Two strictly correlated electrons in an exponential dot with a power-law core

In the continuous plane, two electrons have a density ρ that is the sum of a part ∝ (1 + r²/4)⁻⁵, holding 0.5, and a part ∝ exp(−2r/3), holding 1.5. Pairs at distance d repel with w = exp(−d/5)/d. V is the least mean repulsion of any plan, a joint distribution of the two positions with density ρ.

Bounds on the repulsion are rounded outwards (lower ones down, upper ones up). Gaps come from the printed numbers.

The distance is at most r₁ + r₂, with equality on opposite sides of the centre. Its mean is therefore at most ∫rρ ≈ 0.5·0.9817 + 1.5·3 ≈ 4.991, and as w is falling and convex, V ≥ w(∫rρ) ≥ 0.0738. Convexity also makes it best to match small radii with large ones, since swapping partners brings two distances closer together whenever one pair has both larger radii. With N(r) the mean number within r, the optimal plan has N(r₁) = t and N(r₂) = 2 − t, for t uniform in (0, 1). The two radii meet at r = 1.89.

To bound its energy, cut t into K equal slices. Since w is convex, a pair's mean repulsion in a slice is at least w at its mean distance (Jensen), and at most the chord of w there, drawn across all distances that the positions' ranges allow (w at the least, if they are unbounded). For K = 5, with the chords from unrounded radii:
t | inner radius | outer radius | mean distance | repulsion ≥ | ≤
0 to 0.2 | 0 to 0.541 | 5.29 to ∞ | 0.348 + 7.12 | 0.0300 | 0.0657
0.2 to 0.4 | 0.541 to 0.837 | 3.91 to 5.29 | 0.691 + 4.53 | 0.0674 | 0.0720
0.4 to 0.6 | 0.837 to 1.14 | 3.05 to 3.91 | 0.9837 + 3.455 | 0.0927 | 0.0964
0.6 to 0.8 | 1.14 to 1.48 | 2.40 to 3.05 | 1.301 + 2.713 | 0.1116 | 0.1153
0.8 to 1 | 1.48 to 1.89 | 1.89 to 2.40 | 1.6767 + 2.1385 | 0.1222 | 0.1260

Averaging over the slices, with the last upper bound standing for V in gap/V:
K | V ≥ | V ≤ | gap/V | time
1 | 0.0738 | 0.3623 | 336% | <0.01 s
2 | 0.0815 | 0.1411 | 69% | <0.01 s
5 | 0.08478 | 0.09508 | 12% | 0.01 s
20 | 0.08571 | 0.08660 | 1.0% | 0.05 s
100 | 0.085816 | 0.085877 | 0.071% | 0.2 s
500 | 0.0858243 | 0.0858292 | 0.0057% | 0.9 s

The dual certificate is the Kantorovich potential u, with u′(r) = w′(r + f), where f is the partner's radius, and u(∞) = 0. Then u(r₁) + u(r₂) − w(d) is greatest on the plan, where it equals 0.2546, so V = ∫ρu − 0.2546. Uncertified values:
r | N(r) | f | w(r + f) | u(r) | u(f)
0.11 | 0.010 | 10.68 | 0.0107 | 0.2544 | 0.0109
0.25 | 0.049 | 7.89 | 0.0241 | 0.2537 | 0.0250
0.46 | 0.151 | 5.825 | 0.0453 | 0.2512 | 0.0487
0.69 | 0.299 | 4.50 | 0.0682 | 0.2463 | 0.0765
0.91 | 0.451 | 3.663 | 0.0876 | 0.2393 | 0.1030
1.1 | 0.577 | 3.1324 | 0.1013 | 0.2316 | 0.1244
1.4 | 0.758 | 2.527 | 0.1161 | 0.2169 | 0.1538
1.7 | 0.913 | 2.101 | 0.1230 | 0.2003 | 0.1773
2 | 1.046 | 1.788 | 0.1238 | 0.1831 | 0.1953
2.7 | 1.298 | 1.302 | 0.1122 | 0.1449 | 0.2220
3.9 | 1.598 | 0.840 | 0.0818 | 0.0946 | 0.2417
5.8 | 1.847 | 0.463 | 0.0456 | 0.0491 | 0.2511